Cutting a C₂₂H₁₆ hydrocarbon with four hexagons into fragments: lower bounds in the Hubbard model

The molecule is C₂₂H₁₆, with the SMILES C=Cc1ccc2ccc3ccc4c(C=C)cccc4c3c2c1. Its 22 carbons, numbered in that order, have one π orbital each, and the 25 bonds are 1–2–…–15, 16–17–…–22, 3–22, 6–21, 9–20, 12–19 and 13–16. The Hamiltonian is H = −t Σ hᵢⱼ + U Σ nᵢ↑nᵢ↓, where hᵢⱼ = Σσ (c†ᵢσ cⱼσ + h.c.) hops along a bond. Here t = 1 and U = 4, so energies are in units of t.

We bound E₀, the lowest energy of this finite lattice model with 22 π electrons, using interacting pieces of at most six atoms.

Bounds are rounded outwards (lower ones down, upper ones up, after a tiny safety margin that can shift even round values), unless marked “about”. Gaps and percentages come from the printed numbers.

From above, the best determinant found, which breaks spin symmetry with |n↑ − n↓| up to 0.87, gives −11.512 and a matrix-product state of bond dimension 300 gives E₀ ≤ −14.119, with a hopping energy of −24.2. For a lower bound, put xᵢ = nᵢ − 1 and qᵢ = xᵢ²/2. Since Σxᵢ = 0, the on-site terms equal 4Σqᵢ. If H is cut into pieces, E₀ is at least the sum of their lowest eigenvalues, each taken over all electron numbers N and spins S (Anderson's bound).

Start with the bonds. Each term is shared equally among those of the 25 pieces that contain it. Like pieces share a row.

piece | how many | N, S | energy ≥
−h₁₂ + 4q₁ + 2q₂ | 2 | 2, 0 | −1.00001
−h₂₃ + 2q₂ + (4/3)q₃ | 12 | 2, 0 | −1.33334
−h₄₅ + 2(q₄ + q₅) | 5 | 2, 0 | −1.23607
−h₆,₂₁ + (4/3)(q₆ + q₂₁) | 6 | 2, 0 | −1.44152

So E₀ ≥ −2×1.00001 − 12×1.33334 − 5×1.23607 − 6×1.44152 = −32.82957. The pieces' ground states disagree: ⟨q₂⟩ is 0.100 in {1, 2} but 0.154 in {2, 3} (the trial state has 0.098). Moving a little of a term to the piece where it contributes the higher energy raises the sum.

The next table tunes the shares, then adds a free-electron piece that spans the whole graph (its minimum is −Σ|one-electron levels|), and then lets overlapping pieces trade terms Sᵢ·Sⱼ, xᵢxⱼ and longer hops that cancel in the sum. A piece that lies inside a larger one is dropped. A linking piece is a bond that those rings miss, with its neighbours if that makes at most six.

pieces | how many | atoms in each | equal | tuned | free piece | trades | gap/hopping energy | seconds
bonds | 25 | 2 | −32.83 | −32.63 | −24.43 | −24.43 | 43% | 4.7
stars (an atom and its neighbours) | 20 | 3–4 | −19.52 | −16.97 | −16.97 | −16.87 | 11% | 8.2
connected triples | 36 | 3 | −21.88 | −19.69 | −19.16 | −19.11 | 21% | 19
hexagons with linking pieces | 6 | 5–6 | −18.09 | −17.57 | −17.23 | −17.03 | 12% | 14
connected sets of four | 61 | 4 | −21.63 | −16.70 | −16.70 | −16.17 | 8.5% | 110
bonds with all their neighbours | 23 | 4–6 | −19.27 | −16.22 | −16.22 | −15.61 | 6.2% | 100

For the bonds with all their neighbours, the three steps remove 59%, 0% and 12% of the equal shares' gap. The stars end above the hexagons with linking pieces, although the latter have up to six atoms. Without the free piece, the tuned bonds do worse than simply dropping U, which gives about −30.06.

Here is a whole certificate on the hexagons with linking pieces, with the shares from the column “free piece” rounded. A piece's slack is its mean in the trial state less its bound.

piece | copies | N, S | energy ≥ | slack
−(h₁₂ + h₂₃) − 0.5h₃₄ − 0.4h₃,₂₂ + 4(q₁ + q₂) + 3.2q₃ + 0.5q₄ − 0.1q₂₂ | 1 | 4, 0 or 6, 0 | −1.851 | 0.132
−0.5h₃₄ − 0.6h₃,₂₂ − h₄₅ − 0.9h₅₆ − 0.4h₆,₂₁ − 0.8h₂₁,₂₂ + 0.8q₃ + 3.5q₄ + 4q₅ + 2q₆ + 2.4q₂₁ + 4.1q₂₂ | 1 | 6, 0 | −2.657 | 0.445
−0.9h₆₇ − 0.4(h₆,₂₁ + h₉,₂₀ + h₂₀,₂₁) − h₇₈ − 0.8h₈₉ + 2q₆ + 4(q₇ + q₈) + 2.1q₉ + 2.2q₂₀ + 1.6q₂₁ | 1 | 6, 0 | −2.406 | 0.619
−0.8h₉,₁₀ − 0.3h₉,₂₀ − h₁₀,₁₁ − 0.9h₁₁,₁₂ − 0.5h₁₂,₁₉ − 0.4h₁₉,₂₀ + 1.9q₉ + 4(q₁₀ + q₁₁) + 2.4q₁₂ + 2q₁₉ + 1.8q₂₀ | 1 | 6, 0 | −2.385 | 0.619
−0.8h₁₂,₁₃ − (h₁₃,₁₄ + h₁₄,₁₅) − 0.5h₁₃,₁₆ + 1.3q₁₂ + 4(q₁₃ + q₁₄ + q₁₅) − 0.1q₁₆ | 1 | 4, 0 or 6, 0 | −2.113 | 0.267
−0.1h₁₂,₁₃ − 0.2h₁₂,₁₉ − 0.5h₁₃,₁₆ − (h₁₆,₁₇ + h₁₇,₁₈) − 0.8h₁₈,₁₉ + 0.3q₁₂ + 4.1q₁₆ + 4(q₁₇ + q₁₈) + 2q₁₉ | 1 | 6, 0 | −2.244 | 0.246
−0.1(h₅₆ + h₆₇ + h₁₁,₁₂ + h₁₂,₁₃) − 0.2(h₆,₂₁ + h₈₉ + h₉,₁₀ + h₁₈,₁₉ + h₂₁,₂₂) − 0.3(h₉,₂₀ + h₁₂,₁₉) − 0.6(h₁₉,₂₀ + h₂₀,₂₁) | 1 | free | −3.603 | 0.811

So E₀ ≥ −1.851 − 2.657 − 2.406 − 2.385 − 2.113 − 2.244 − 3.603 = −17.259. The slacks add up to 3.139, which is this certificate's gap up to rounding, and 26% of that lies in the free piece. The best entry in the table of all the cuts gives −15.61 ≤ E₀ ≤ −14.119.